Temple and Lehmann bounds for the arctan-regularized Coulomb potential in the s wave

In the continuum in three dimensions, H = −½∇² + V(r) in atomic units, with V(r) = −arctan(4r)/r. Bound the lowest level E with ℓ = 0, using N-term polynomials in r times r e^(−0.9r) or in r² times r e^(−0.3r²) as reduced radial functions. Errors are relative to the binding energy.

Bounds are rounded outwards (lower ones down, upper ones up), and Temple's parameter ρ is rounded down. Errors and the gap come from the printed numbers.

Temple's bound, E ≥ ⟨H⟩ − σ²/(ρ − ⟨H⟩) with σ² = ⟨H²⟩ − ⟨H⟩², follows from (H − E)(H − ρ) ≥ 0. It needs a ρ above ⟨H⟩ and no higher than the rest of this sector's spectrum. Interval arithmetic shows V ≥ −0.031 − 1.395/r. That Coulomb potential, a constant plus ½[−b/r] with b = 2.79, adds ½[−b²/(2n + 2)²] to that constant for n nodes. It therefore has its second level at −0.031 + ½[−(2.79/4)²] ≈ −0.2743, so take ρ = −0.28. For reference, node counting gives −0.7097125 < E < −0.7097124. The tables give the N-term Ritz upper bound, that state's variance and Temple bound, and Lehmann's lower bound. Brackets give errors from the middle of the node count's interval.

For u = r e^(−0.9r), Hu/u = 0.9/r − 0.405 − arctan(4r)/r. ⟨1/r⟩ = 0.9 and ⟨arctan(4r)/r⟩ ≈ 1.103428, so ⟨H⟩ ≈ −0.698428. The square is 0.81/r² − 0.729/r + 0.164025 + arctan²(4r)/r² − 1.8 arctan(4r)/r² + 0.81 arctan(4r)/r, so ⟨H²⟩ ≈ 1.312200 − 0.656100 + 0.164025 + 1.585698 − 2.611742 + 0.893777 ≈ 0.68786 and σ² ≈ 0.20006. Temple subtracts 0.20006/0.41843 ≈ 0.4781.
With u normalized and ru added, the matrices of 1, H and H² are S ≈ [[1, 1.66667], [1.66667, 3.7037]], H ≈ [[−0.698428, −1.13535], [−1.13535, −1.87366]] and G ≈ [[0.687858, 0.529936], [0.529936, 1.71257]]. From the unrounded entries, Ritz's equation is λ² + 0.730020λ + 0.0211751 ≈ 0. Lehmann's bound, the best Temple bound in the span, is the root below ρ of det(G − ρH − λ(H − ρS)), here λ² − 6.44272λ − 5.56185 ≈ 0.
N | Ritz | its σ² | its Temple bound | Lehmann
1 | −0.698 (1.7%) | 0.200 | −1.177 (66%) | −1.177 (66%)
2 | −0.6997 (1.4%) | 0.258 | −1.315 (85%) | −0.772 (8.8%)
3 | −0.7049 (0.68%) | 0.1345 | −1.022 (44%) | −0.764 (7.6%)
4 | −0.7080 (0.24%) | 0.0600 | −0.849 (20%) | −0.734 (3.4%)
6 | −0.70947 (0.034%) | 0.0115 | −0.737 (3.8%) | −0.7140 (0.60%)
8 | −0.709671 (0.0058%) | 0.00210 | −0.7146 (0.69%) | −0.71040 (0.097%)
At N = 8 (1.5 s), the Ritz state's innermost 1% of probability carries 87% of σ², and its outermost 1% carries under 1%. The node count's ρ = −0.23 would take Lehmann's bound to −0.71017 (0.064%).

For u = r e^(−0.3r²), Hu/u = 0.9 − 0.18r² − arctan(4r)/r. ⟨r²⟩ = 5/2 = 2.5 and ⟨arctan(4r)/r⟩ ≈ 1.117786, so ⟨H⟩ ≈ −0.667786. The square is 0.81 − 0.324r² + 0.0324r⁴ + arctan²(4r)/r² − 1.8 arctan(4r)/r + 0.36r arctan(4r), so ⟨H²⟩ ≈ 0.8100 − 0.8100 + 0.3375 + 1.4916 − 2.0120 + 0.7355 ≈ 0.5526 and σ² ≈ 0.1067. Temple subtracts 0.1067/0.3878 ≈ 0.2751.
Adding r²u gives S ≈ [[1, 2.5], [2.5, 10.4167]], H ≈ [[−0.667786, −1.66811], [−1.66811, −3.56996]] and G ≈ [[0.552637, 1.33391], [1.33391, 4.23729]]. From the unrounded entries, Ritz's equation is λ² + 0.524517λ − 0.0956736 ≈ 0. Lehmann's is λ² + 0.269011λ − 0.632368 ≈ 0.
N | Ritz | its σ² | its Temple bound | Lehmann
1 | −0.667 (6.0%) | 0.1067 | −0.943 (33%) | −0.943 (33%)
2 | −0.667 (6.0%) | 0.107 | −0.944 (33%) | −0.942 (33%)
3 | −0.699 (1.5%) | 0.0572 | −0.836 (18%) | −0.813 (15%)
4 | −0.7002 (1.3%) | 0.0532 | −0.827 (17%) | −0.811 (14%)
6 | −0.7062 (0.49%) | 0.0315 | −0.781 (10%) | −0.770 (8.5%)
8 | −0.7080 (0.24%) | 0.0203 | −0.756 (6.5%) | −0.749 (5.5%)
At N = 8 (1.6 s), the Ritz state's innermost 1% of probability carries 41% of σ², and its outermost 1% carries 3%.

With ρ = −0.28, the tables give at best −0.71040 ≤ E ≤ −0.709671, a gap of 0.10%.